A donor in a parabolic wire and a parallel magnetic field

The confinement has ω_x = 0.5 and ω_y = 2, and B = 1 lies along z. In effective atomic units and without spin, H = ½(p + A)² + 0.125x² + 2y² − 1/r, with A = (−0.8y, 0.2x, 0). Enclose E, the lowest level with even parity under (x, y) → (−x, −y) and odd parity under z → −z, in the 3D continuum.

Bounds, including intermediate ones, are rounded outwards (lower ones down, upper ones up), and each ε up to which W ≥ 0 is proved is rounded down. Gaps and percentages come from the printed numbers.

Expanded, H = H₀ − 1/r with H₀ = ½p² + 0.145x² + 2.32y² + 0.2x p_y − 0.8y p_x. Its normal modes have Ω⁴ − 5.25Ω² + 1 = 0, or Ω = 0.4449 and 2.248, and motion along z is free. So its spectrum in the sector starts at E₀ ≈ 1.346.

By the diamagnetic inequality in the half-space z > 0, 0.185(p + A)² − 1/r ≥ −0.125/0.37. The rest of H is at least 1.0409, so E ≥ 0.7030. Giving 0.19p² to the attraction puts its level n = 2 at −0.125/0.38. Then H₀ − 0.19p² has Ω⁴ − 3.3766Ω² + 0.312705 = 0, or Ω = 0.30871 and 1.8114, so it's at least 1.0600. Together, E ≥ 0.7310. From above, the trial function r e^(−λr) with nℓ, m = 2p, 0 has ⟨H⟩ = 0.5λ² − 0.5λ + 3.6975/λ², and λ = 1.8 gives E ≤ 1.8613.

To prove E ≥ ε, show that H − ε has no negative eigenvalue. For a share t of the kinetic energy, write H − ε = [t(p² + λ²)/2 − 1/r] + W. The bracket is diagonal in the Sturmians, which are Coulomb functions with the common exponent λ and ⟨1/r⟩ = 1. Its entries are tλn − 1, with n = radial nodes + ℓ + 1, so only the first few are negative. If W ≥ 0, then W ≥ WP(PWP)⁻¹PW for any projector P (Aronszajn), and with P on a few Sturmians that leaves a finite matrix. For one function φ, with w = ⟨s, Wφ⟩ on each Sturmian s, the determinant changes sign, so that one negative eigenvalue is lifted, if ⟨φ, Wφ⟩ + Σw²/(tλn − 1) < 0. Sturmians left out of a table have w = 0.

Take t = 0.17, λ = 2.2 and ε = 0.81. Then H₀ − 0.085p² has Ω⁴ − 4.4119Ω² + 0.64449 = 0, or Ω = 0.38893 and 2.0641, so it's at least 1.2265. That is at least ε + tλ²/2 = 1.2214, so W ≥ 0. For the single Sturmian φ with nℓ, m = 2p, 0,
  Wφ = [3.652/r − 3.23 + 0.145x² + 2.32y² + 0.2x p_y − 0.8y p_x]φ.
The table has each operator's element between s and φ at λ = 1. By scaling, w is their sum with the weights −3.23/2.2 ≈ −1.46818, 0.145/2.2³ ≈ 0.0136176, 2.32/2.2³ ≈ 0.217881, 0.2/2.2 ≈ 0.0909091 and −0.8/2.2 ≈ −0.363636, plus 3.652 for s = φ.
s (nℓ, m) | overlap | x² | y² | x p_y | y p_x | w | tλn − 1 | w²/(tλn − 1)
2p, 0 | 2 | 3 | 3 | 0 | 0 | 1.410 | −0.252 | −7.889
3p, 0 | −1 | −9/2 | −9/2 | 0 | 0 | 0.4264 | 0.122 | 1.490
4p, 0 | 0 | 9√10/10 | 9√10/10 | 0 | 0 | 0.6589 | 0.496 | 0.8753
4f, 2 | 0 | 2√3 | −2√3 | √3/2 | √3/2 | −0.9438 | 0.496 | 1.796
4f, 0 | 0 | −6√10/5 | −6√10/5 | 0 | 0 | −0.8785 | 0.496 | 1.556
4f, −2 | 0 | 2√3 | −2√3 | −√3/2 | −√3/2 | −0.4714 | 0.496 | 0.4480
5p, 0 | 0 | −3√5/10 | −3√5/10 | 0 | 0 | −0.1553 | 0.87 | 0.02772
5f, 2 | 0 | −√6/2 | √6/2 | 0 | 0 | 0.2502 | 0.87 | 0.07195
5f, 0 | 0 | 3√5/5 | 3√5/5 | 0 | 0 | 0.3106 | 0.87 | 0.1109
5f, −2 | 0 | −√6/2 | √6/2 | 0 | 0 | 0.2502 | 0.87 | 0.07195
The last column and ⟨φ, Wφ⟩ = 1.410 add up to −0.031 < 0. That lifts the bracket's only negative entry, so E ≥ 0.81.

Now P takes all Sturmians with n ≤ N. The upper bound is Rayleigh–Ritz's in the same shells, with its own λ, and both are checked in interval arithmetic.
N | functions | λ | t | lower | upper | gap/binding | seconds, given λ
2 | 1 | 2.1 | 0.19 | 0.79 | 1.87 | 3.7 | 0.01
3 | 2 | 1.7 | 0.23 | 0.84 | 1.73 | 3.0 | 0.01
4 | 6 | 2.4 | 0.13 | 0.88 | 1.31 | 1.5 | 0.01
6 | 19 | 3 | 0.078 | 0.93 | 1.15 | 0.75 | 0.01
8 | 44 | 3 | 0.07 | 0.982 | 1.097 | 0.39 | 0.02
11 | 110 | 3 | 0.064 | 1.009 | 1.072 | 0.21 | 0.04
15 | 280 | 3 | 0.059 | 1.034 | 1.056 | 0.075 | 0.2
18 | 489 | 4 | 0.034 | 1.0434 | 1.0519 | 0.029 | 0.7
λ and t are only roughly tuned in each row, so a row can do worse than an earlier bound. With E₀ ≈ 1.34629, the binding energy obeys 0.2943 ≤ E₀ − E ≤ 0.3029, and relative gaps use its lower end. The earlier lower bounds fall short of the best upper one by 119% (diamagnetic inequality), 109% (shared kinetic energy) and 82% (one-function projection).

Keeping only the lowest angular momenta, at N = 15 and the same λ, with t searched afresh:
max ℓ | its weight in ψ at N = 18 (uncertified) | lower | upper
1 | 0.6679 | 0.80 | 1.70
3 | 0.2240 | 0.90 | 1.28
5 | 0.0720 | 0.956 | 1.144
7 | 0.0239 | 0.988 | 1.094
9 | 0.0082 | 1.012 | 1.072

At N = 15 and λ = 3, a small t leaves more Sturmians with tλn < 1, and a large t makes W ≥ 0 fail sooner:
t | 1/(tλ) | W ≥ 0 is proved up to ε = | lower
0.006 | 55.6 | 1.3152 | none found
0.01 | 33.3 | 1.2945 | none found
0.03 | 11.1 | 1.1909 | 0.83
0.059 | 5.65 | 1.0404 | 1.034
0.11 | 3.03 | 0.7750 | 0.775

The best Ritz function's moments (uncertified), with the first trial's in brackets, are ⟨1/r⟩ ≈ 0.492 (0.900), ⟨x²⟩ ≈ 0.794 (0.463), ⟨y²⟩ ≈ 0.231 (0.463), ⟨z²⟩ ≈ 6.62 (1.39) and ⟨L_z⟩ ≈ 0.0134 (0).

Other levels, bounded the same way:
sector | level | lower | upper | level − E ≥ | ≤
even m, even in z | 1 | 0.28588 | 0.28592 | −0.76602 | −0.75748
odd m, even in z | 1 | 1.2511 | 1.2525 | 0.1992 | 0.2091

Varying a factor on the confining frequencies:
factor | E₀ | binding at least | at most
0.3 | 0.625 | 0.2594 | 0.2616
0.7 | 1.008 | 0.2787 | 0.2884
1 | 1.346 | 0.2943 | 0.3029